Heat-bath dynamics of sequences of 3 letters with forbidden neighbours

Each site of an infinite chain holds one of a, b, c. There may be no string bb, bc, ca or cc. All allowed configurations have equal weight. At rate 1 each site is redrawn given all the others. Bound the generator's gap Δ in equilibrium.

All bounds are rounded outwards (lower ones down, upper ones up). The percentage width comes from the printed bounds, as does the percentage after “at least”, which is rounded down.

Minus the generator is H = Σhᵢ, with projectors hᵢ = 1 − (conditional average over site i). In each context, with a dot for that site, the odds of a:b:c are
1:1:0 in a·a
1:0:1 in a·b
Elsewhere its value is forced.
The moves connect all fillings of 3 or more sites, so only constants are invariant.

On 2 free sites (in parentheses) between fixed ones, the nonzero blocks of H are
a(aa,ab,ba,cb)a: [[2,−1,−1,0], [−1,2,0,−1], [−1,0,1,0], [0,−1,0,1]]/2, characteristic polynomial x(x − 1)(2x² − 4x + 1), eigenvalues 0, (2 − √2)/2, 1, (2 + √2)/2
a(aa,ac,ba)b: [[2,−1,−1], [−1,1,0], [−1,0,1]]/2, eigenvalues 0, 1/2, 3/2
a(aa,ba)c (and 2 more with this spectrum): [[1,−1], [−1,1]]/2, eigenvalues 0, 1

A short certificate, checked exactly, is M = 0.25{h₁,h₂} + 0.45{h₂,h₃} + 0.3{h₃,h₄} + 0.4{h₁,h₃} + 0.6{h₂,h₄} + {h₁,h₄} + ΣᵢΣ_P aᵢ(P) Pᵢ ≥ 0, where h = ΣP, with one projector P for each context:
context | a₁, a₂, a₃, a₄ | 1 − Σa
a·a | 0.09, 0.32, 0.38, 0.14 | 0.07
a·b | 0.18, 0.35, 0.3, 0.1 | 0.07
The anticommutators have total weight 1 at each distance up to 3, as in H², and farther terms commute and have products ≥ 0. So the translates of M add up to at most H² − 0.07H, and Δ ≥ 0.07.

The transfer matrix on a, b, c is [[1,1,1], [1,0,0], [0,1,0]]. From x³ − x² − x − 1 = 0 its top eigenvalue is 1.839, with left vector (1, 0.8393, 0.5437) and right (1, 0.5437, 0.2956). Unrounded, these give P(aa) = 0.3362, P(ab) = 0.1828, P(ac) = 0.0994, P(ba) = 0.2822, P(cb) = 0.0994.

Upper bounds. A test function Σₓe^(ikx)uₓ gives Δ ≤ f/S, its Dirichlet form over its variance, per site. Below, [w] is 1 where the string w occurs and 0 elsewhere. For u = [b] − [c] at k = π, f sums probability × rate × |change|² over one direction of each move that contributes: (c→a) 0.0994 × 1/2 × 1; a(b→a) 0.183 × 1/2 × 1. S is the Fourier sum of the covariances at all distances, and both come from unrounded values. The best few distinct bounds from each length of string, with k the best multiple of π/2 or π/3 for each u:
u | mean | covariance at distance 0, 1, … | k | S | f | Δ ≤
[b] | 0.282 | 0.203, −0.0796, 0.00378 | π | 0.3362 | 0.09140 | 0.272
[c] | 0.0994 | 0.0895, −0.00988, −0.00988 | 2π/3 | 0.124 | 0.0497 | 0.401
[a] − [b] | 0.336 | 0.788, −0.242, −0.0162 | 2π/3 | 1.16 | 0.415 | 0.358
[b] − [c] | 0.183 | 0.348, −0.133, 0.00465 | π | 0.566 | 0.141 | 0.250
[ac] | 0.0994 | 0.0895, −0.00988, −0.00988 | 2π/3 | 0.124 | 0.0497 | 0.401
[ba] | 0.282 | 0.203, −0.0796, 0.00378 | π | 0.3362 | 0.09140 | 0.272
[acb] | 0.0994 | 0.0895, −0.00988, −0.00988 | 2π/3 | 0.124 | 0.0497 | 0.401
[baa] | 0.153 | 0.130, −0.0235, −0.0235 | π | 0.13745 | 0.068726 | 0.501
Optimizing u on 2, 3, 4, 5, 6 sites (2, 4, 8, 14, 26 parameters, 0.06 s) gives Δ ≤ 0.192, 0.1695, 0.16782, 0.16748, 0.16742 at k = 35π/48.

Lower bounds. Let εₘ be the least nonzero level of m consecutive terms with the worst fixed boundary. Terms more than 1 apart commute, so their products are ≥ 0, and ‖h‖ ≤ 1. Squaring the block and adding its translates, as Knabe did, then gives Δ ≥ (mεₘ − 1)/(m − 1). Gosset and Mozgunov's weights j(m + 1 − j) on the terms give (275/288)(ε₉ − 3/55) at m = 9. More flexibly, a semidefinite program makes Σᵢⱼhᵢhⱼ/(m − |i − j|) − γΣhᵢ/m + Y⊗1 − 1⊗Y ≥ 0 on the block, where Y acts on the excited states of m − 1 terms, within each class of strings that they connect. Over all translates Y cancels and only distant products are missing, so H² ≥ γH and Δ ≥ γ.
m | largest matrix | εₘ ≥ | that boundary | Knabe | Gosset–Mozgunov | unknowns in Y | γ | seconds
2 | 4 | 0.2928 | a…a | none | none | 2 | fails (≈ −0.30) | 0.01
3 | 7 | 0.1909 | a…a | none | none | 12 | 0.0853 | 0.03
4 | 13 | 0.1857 | a…b | none | none | 54 | 0.150 | 0.05
5 | 24 | 0.1803 | a…b | none | 0.0409 | 206 | 0.1614 | 0.1
6 | 44 | 0.1797 | a…a | 0.0156 | 0.0752 | 740 | 0.1661 | 0.6
7 | 81 | 0.1764 | a…b | 0.0391 | 0.0930 | 2586 | 0.16711 | 6
8 | 149 | 0.1737 | a…b | 0.0556 | 0.104 | 8896 | 0.16730 | 126
9 | 274 | 0.1737 | b…b | 0.0704 | 0.113 | – | not run | 0.2

What mattered at m = 6. Each version of that inequality is limited by a worst block state (uncertified), whose products at distance 0, 1, … add up to about the best γ, in units of its energy. With Y = 0 it has 17, 38, 20, 9, 11, 5% of its energy on successive terms, whereas Y forces equal shares.
version | % of its energy in the leading contexts | products by distance | γ
Y = 0 | a·a: 70, a·b: 30 | 1.0000, −1.0492, 0.0832, 0.0022, 0.0002, ≈0 | 0.0363
no products beyond distance 1 | a·a: 71, a·b: 29 | 1.000, −1.007 | none
full | a·a: 68, a·b: 32 | 1.000, −0.921, 0.080, 0.006, 0.001, 0.0001 | 0.1661

So 0.16730 ≤ Δ ≤ 0.16742, a width of 0.072% of the upper bound. The level ε₉ exceeds Δ by at least 3.7%.